How many s, p, d and f electrons does Ba³⁴⁺ have?

Ba³⁴⁺ (titanium-like barium) has 22 electrons and a fixed nucleus, with H = Σᵢ(−½∇ᵢ² − 56/rᵢ) + W (continuum, nonrelativistic, atomic units), where W sums 1/rᵢⱼ over 231 pairs. Let n count the electrons with orbital angular momentum l. Bound ⟨n⟩ in an exact ground state, of energy E.

Bounds are rounded outwards (lower ones down, upper ones up). The gap and percentages come from the printed numbers.

The Hartree–Fock determinant [Ar] 3d⁴ ⁵D gives E ≤ −7066. So for any number t, a lower bound L on H + tn gives, in the ground state, t⟨n⟩ ≥ L − E ≥ L + 7066. Smearing the 22 electrons to Gaussians of width s lowers their repulsion, and their difference from a screening charge (charges q shaped like exp(−r²/a²)) has a positive Coulomb energy. Dropping that square gives Onsager's inequality W ≥ Σᵢu(rᵢ) − D, with u(r) = maxₛ[Σq erf(r/√(a² + s²))/r − 1/(√(2π)s)] and D = ΣΣqq′/√(π(a² + a′²)). That leaves independent electrons, whose lowest levels we add up. At t = 0, (q, a) = (1.8, 0.027), (7, 0.082), (13.1, 0.24) gives D ≤ 1254.37 (the unrounded sum of self-energies near 47.9, 238, 285 and cross terms near 165, 110, 408). At a few radii, with one term for each Gaussian and the smeared electron's self-energy last, adding the terms as rounded:

r | best s | u(r) | screened charge 56 − ru
0.02 | 0.020 | 54 + 92 + 61 − 20 = 187 | 52.3
0.05 | 0.029 | 33.3 + 81.7 + 60.3 − 13.8 = 161.5 | 47.9
0.1 | 0.045 | 17.9 + 60.9 + 57.3 − 8.9 = 127.2 | 43.3
0.2 | 0.081 | 9.0 + 34.5 + 48.2 − 4.9 = 86.8 | 38.6
0.5 | 0.21 | 3.60 + 13.98 + 25.50 − 1.90 = 41.18 | 35.4

Lower bounds on the filled levels of −½∇² − 56/r + u are 1s² −1387.18, 2s² −266.94, 2p⁶ −257.09, 3s² −96.07, 3p⁶ −92.00, 3d⁴ −84.79, so E ≥ −5934.08 − 1254.37 ≥ −7189. That gap, 123 or 1.7% of the upper bound's size, gets divided by t, so t can't be small, while a large t distorts the atom.

The term tn shifts every level of one l by t, so t > 0 bounds the count from below and t < 0 from above. Each time the screening is refitted and the levels are refilled. An l that the determinant leaves empty is only lowered. The table has the best t of a round series, and, if that gives information, a smaller and a larger one.

l | t | L | count
s | 70 | −6886 | ≥ 2.5
s | 150 | −6566 | ≥ 3.3
s | 300 | −6200 | ≥ 2.8
s | −20 | −7309 | ≤ 12.2
s | −50 | −7515 | ≤ 9.0
s | −100 | −8061 | ≤ 10.0
p | 100 | −6544 | ≥ 5.2
p | 200 | −5944 | ≥ 5.6
p | 500 | −5799 | ≥ 2.5
p | −20 | −7429 | ≤ 18.2
p | −50 | −7830 | ≤ 15.3
p | −100 | −8725 | ≤ 16.6
d | 20 | −7109 | ≥ −2.2 (no information)
d | 50 | −7033 | ≥ 0.6
d | 100 | −7033 | ≥ 0.3
d | −20 | −7344 | ≤ 13.9
d | −50 | −7644 | ≤ 11.6
d | −100 | −8240 | ≤ 11.8
f | −20 | −7189 | ≤ 6.2
f | −50 | −7207 | ≤ 2.9
f | −100 | −7756 | ≤ 6.9

With the s levels lowered by 50, (q, a) = (2.1, 0.029), (7.4, 0.088), (12.1, 0.27) gives D ≤ 1175.87 and, per electron, the lower bounds 1s² −1442.26, 2s² −321.46, 2p⁶ −261.79, 3s² −148.59, 4s² −99.71, 3p⁶ −94.66, 3d² −87.87, so H + tn ≥ −6338.48 − 1175.87 ≥ −7515. Compared with t = 0, the filling has 2 more in 4s, with 2 fewer in 3d. Hence the s count is ≤ (−7515 + 7066)/(−50) ≤ 9.0.

With the p levels lowered by 50, (q, a) = (2.4, 0.03), (7.9, 0.093), (11.3, 0.32) gives D ≤ 1119.94 and, per electron, the lower bounds 1s² −1394.48, 2p⁶ −315.28, 2s² −275.00, 3p⁶ −147.00, 3s² −100.81, 4p⁴ −98.78, so H + tn ≥ −6709.38 − 1119.94 ≥ −7830. Compared with t = 0, the filling has 4 more in 4p, with 4 fewer in 3d. Hence the p count is ≤ (−7830 + 7066)/(−50) ≤ 15.3.

With the d levels lowered by 50, (q, a) = (1.9, 0.028), (7.7, 0.092), (12.3, 0.23) gives D ≤ 1287.85 and, per electron, the lower bounds 1s² −1387.09, 2s² −264.64, 2p⁶ −254.96, 3d¹⁰ −133.26, 3s² −95.07, so H + tn ≥ −6355.96 − 1287.85 ≥ −7644. Compared with t = 0, the filling has 6 more in 3d, with 6 fewer in 3p. Hence the d count is ≤ (−7644 + 7066)/(−50) ≤ 11.6.

Taking the best rows, and that each count lies between 0 and 22:

l | determinant | certified
s | 2 + 2 + 2 | 3.3 to 9.0
p | 6 + 6 | 5.6 to 15.3
d | 4 | 0.6 to 11.6
f | 0 | 0.0 to 2.9

The lower bounds account for 9.5 of the 22 electrons, or 43%. The table shows a positive mean count for s, p and d, and leaves that open for f.